Is Seidl's plan optimal for five electrons with a softened Coulomb repulsion?

On a continuous line, the unit cells from x = 0 to 9 have constant densities ρ = A 0.15, B 0.15, C 0.25, D 0.35, E 0.5, F 0.75, G 0.95, H 0.95, J 0.95. Pairs at distance d repel with w = 1/√(d² + 2.25). V is the least mean repulsion of any plan, a joint distribution of the 5 positions with density ρ.

Bounds on V are rounded outwards (lower ones down, upper ones up), and percentages come from the printed numbers. Numbers after “at least” are rounded down, and those after “within” up, as is the constant κ.

With ∫xρ = 29.9 and ∫x²ρ ≈ 201.667, the mean d² of a pair is at most (1/2)(201.667 − 894.01/5) ≈ 11.43, which would need a fixed centre of mass. As w is falling and convex in d², V ≥ 2.703.

The running totals of ρ are 0.15, 0.3, 0.55, 0.9, 1.4, 2.15, 3.1, 4.05, 5. Seidl's plan puts particles where they reach t, t + 1, t + 2, t + 3 and t + 4, for t uniform in (0, 1), moving linearly through
t | positions | repulsion, at the unrounded positions
0 | 0, 4.2, 5.8, 6.89, 7.95 | 3.150
0.05 | 0.33, 4.3, 5.87, 6.95, 8 | 3.196
0.1 | 0.67, 4.4, 5.93, 7, 8.05 | 3.244
0.15 | 1, 4.5, 6, 7.05, 8.11 | 3.296
0.3 | 2, 4.8, 6.16, 7.21, 8.26 | 3.470
0.4 | 2.4, 5, 6.26, 7.32, 8.37 | 3.553
0.55 | 3, 5.2, 6.42, 7.47, 8.53 | 3.666
0.9 | 4, 5.67, 6.79, 7.84, 8.89 | 3.871
1 | 4.2, 5.8, 6.89, 7.95, 9 | 3.908
Integrating over t gives V ≤ 3.58913. The plan would be optimal if w were convex in d, but w is concave below d ≈ 1.06. The tangent at d = 1.91 stays under w down to 0, and using it on that stretch makes w convex and gives V ≥ 3.53807. The two differ because neighbours come within 1.06.

A plan on cell centres becomes a continuous one, with the same distances, when all particles slide together across their cells. This one gives V ≤ 3.637:
probability | cells | d | repulsion, rounded
0.05 | AEFHH | 4, 5, 7, 7, 1, 3, 3, 2, 2, 0 | 3.323
0.1 | AEGGJ | 4, 6, 6, 8, 2, 2, 4, 0, 2, 2 | 3.181
0.15 | BEGHJ | 3, 5, 6, 7, 2, 3, 4, 1, 2, 1 | 3.233
0.1 | CEGHJ | 2, 4, 5, 6, 2, 3, 4, 1, 2, 1 | 3.429
0.1 | CFFHJ | 3, 3, 5, 6, 0, 2, 3, 2, 3, 1 | 3.567
0.05 | CFGHJ | 3, 4, 5, 6, 1, 2, 3, 1, 2, 1 | 3.648
0.35 | DFGHJ | 2, 3, 4, 5, 1, 2, 3, 1, 2, 1 | 3.886
0.1 | EFGHJ | 1, 2, 3, 4, 1, 2, 3, 1, 2, 1 | 4.249

For a lower bound, take any plan and round each coordinate up or down at random, independently and without bias, to a mesh of spacing h. That adds a variance of h²/6 on average, so if w″ ≤ κ the repulsion rises by at most κh²/6 for each pair, or 5κh²/3 in all. Here w″ peaks at d² = 3.375, and κ = 0.06 suffices. Whatever the plan, each cell's weight goes equally to its ends, giving node occupations m. So for any potential u on the nodes, the rounded plan costs at least the mesh bound, Σmu + min(repulsion − Σu), minimized over all their configurations. For h = 1, with an optimal u rounded:
x = 0, 1, 2, 3, 4, 5, 6, 7, 8, 9: m = 0.075, 0.15, 0.2, 0.3, 0.425, 0.625, 0.85, 0.95, 0.95, 0.475; u = 0, 0.133, 0.283, 0.492, 0.805, 1.062, 1.268, 1.308, 1.142, 0.783
Rounded down, Σmu is 5.0072 and the minimum is −1.4244, with particles at 1, 5, 6, 8 and 8.

Finer meshes, with upper bounds from sliding plans across cells of side h (the best of which stands for V in gap/V), give
h | nodes | mesh bound | 5κh²/3, rounded up | V ≥ | V ≤ | gap/V | time
1 | 10 | 3.582 | 0.100 | 3.482 | 3.637 | 4.3% | 0.03 s
1/2 | 19 | 3.588 | 0.025 | 3.563 | 3.606 | 1.2% | 0.08 s
1/4 | 37 | 3.5878 | 0.0063 | 3.5815 | 3.5929 | 0.32% | 1 s
1/8 | 73 | 3.58822 | 0.00157 | 3.58665 | 3.58927 | 0.073% | 22 s

The best of these bounds are 3.58665 ≤ V ≤ 3.58913, so Seidl's plan is within 0.070%, but not proved optimal. Changing the range in w = 1/√(d² + s), and taking the better of the mesh h = 1/8 and the bounds from Seidl's plan:
s | V ≥ | V ≤ | Seidl's plan | which is
0.25 | 4.6937 | 4.6938 | 4.6938 | optimal, as the tangent at d = 0.64 leaves w unchanged at all its distances
1 | 4.1257 | 4.1304 | 4.1304 | within 0.12%, but not proved optimal
6.25 | 2.7744 | 2.7754 | 2.7809 | too high by at least 0.19%
20.25 | 1.86650 | 1.86677 | 1.87299 | too high by at least 0.33%